Bosons with frustrated hopping on the lattice of corner-sharing octahedra at filling 1

Each site of the infinite lattice of corner-sharing octahedra (the anion sites of a cubic perovskite) holds any number of bosons, n = b†b. A site has 8 neighbours.
H = Σ_⟨ij⟩ K_ij + Σ u_i, with K_ij = b_i†b_j + h.c. and u = 6n(n − 1).
Bound e, the lowest energy per site at mean density ⟨n⟩ = 1.

Bounds and percentage ranges are rounded outwards (lower ends down, upper ends up). Gaps and other percentages come from the printed numbers.

Anderson's bound writes H as a sum of overlapping cluster Hamiltonians h, each at least its lowest level. Single bonds need no chemical potential here. Each h conserves N = Σ n, so small N can be diagonalized (levels at or near the minimum are rounded down, to certified floors). For the tail of large N, h is bounded by a sum of one-site floors, since ±K_ij ≤ n_i + n_j.
A bond has h = K₁₂ + (1/8)(u₁ + u₂). On |0, 2⟩, |1, 1⟩, |2, 0⟩ it is [3/2, √2, 0; √2, 0, √2; 0, √2, 3/2]. For N = 0…3 the lowest levels are 0, −1, −1.3861, −1.041. For whole n the floor is 0.75n² − 1.75n ≥ 0.6n − 1.7 on each end, so h ≥ 0.6N − 3.4, which is at least −1 from N = 4 on. So e ≥ 4 × (−1.3861) ≥ −5.545.

Trial states bound e from above. The best Gutzwiller product of one-site states that was found has probabilities P(0), P(1), … ≈ 0.142, 0.721, 0.133, 0.004, <0.001, … with |⟨b⟩| = 0.80; its phases are optimized over a 3-site cell. From its unrounded amplitudes, on-site energy 1.7544 and hopping −2.5596 give e ≤ −0.805. Products of clusters of 2 sites, holding 1/8 of the bonds, give −0.827. Those of 3 sites, holding 1/4 of the bonds, give −0.848. Those of 4 sites, holding 5/16 of the bonds, give −0.860.

In the table, a cluster's bonds first have equal weights within a class, each with its share of its ends. Then each u, n and bond gets its own weight. The chemical potential is optimized for every entry. Sectors up to the listed N are certified one by one. Gaps from the reweighted bounds to −0.860 are relative to T = 2.51, the size of the hopping energy in the cluster product.
clusters | sites | N ≤ | states in the largest sector | e ≥ (equal) | e ≥ (reweighted) | gap | seconds
bonds | 2 | 24 | 25 | −5.545 | −5.545 | 187% | 0.09
pairs of adjacent bonds | 3 | 7 | 36 | −4.980 | −4.945 | 163% | 0.09
triangles | 3 | 7 | 36 | −2.247 | −2.247 | 55% | 0.04
two triangles on one bond | 4 | 10 | 286 | −2.413 | −1.968 | 44% | 0.7

Once averaged over the lattice's symmetries, a state has the same ⟨n⟩, ⟨u⟩ and ⟨K⟩ throughout each class, and reweighting exploits that. The optimum of the equally weighted two triangles on one bond has these uncertified averages:
part | averages | its best share of the class's u or K
α: 2 sites of degree 3 | ⟨n⟩ = 0.97, ⟨u⟩ = 1.08 | 0.74
β: 2 sites of degree 2 | ⟨n⟩ = 1.04, ⟨u⟩ = 2.13 | 0.26
1 bond α–α | ⟨K⟩ = 0.64 | 0.33
4 bonds α–β | ⟨K⟩ = −1.38 | 0.67
After reweighting, ⟨u⟩ = 0.95 on sites and ⟨K⟩ = −0.73 on bonds. Leaving the weights of n, of u or of the bonds unoptimized gives −1.975, −1.985 or −2.264. With all weights free, also making equivalent sites agree on every P(n) up to n = 4 adds nothing visible. At the reweighted optimum (−1.968) the 4-site cluster has N = 4, and P(n) ≈ 0.076, 0.850, 0.071, 0.003, <0.001, … on a site of degree 3, against 0.134, 0.736, 0.126, 0.004, <0.001, … in the cluster product. Thus −1.968 ≤ e ≤ −0.860, and the Gutzwiller bound is too high by 2.1% to 47% of T.

With the hopping scaled by s, using reweighted two triangles on one bond:
s | e ≥ | Gutzwiller e ≤ | its largest |⟨b⟩|
1/4 | −0.194 | 0.000 | 0
1/2 | −0.658 | 0.000 | 0
3/4 | −1.269 | −0.248 | 0.67
5/4 | −2.724 | −1.498 | 0.86
3/2 | −3.520 | −2.267 | 0.89
2 | −5.201 | −3.934 | 0.93
As e is concave in s, the true hopping energy at s = 1 is at least (−5.201 + 0.86)/1 = −4.341 and at most (−0.86 + 0.194)/0.75 = −0.888.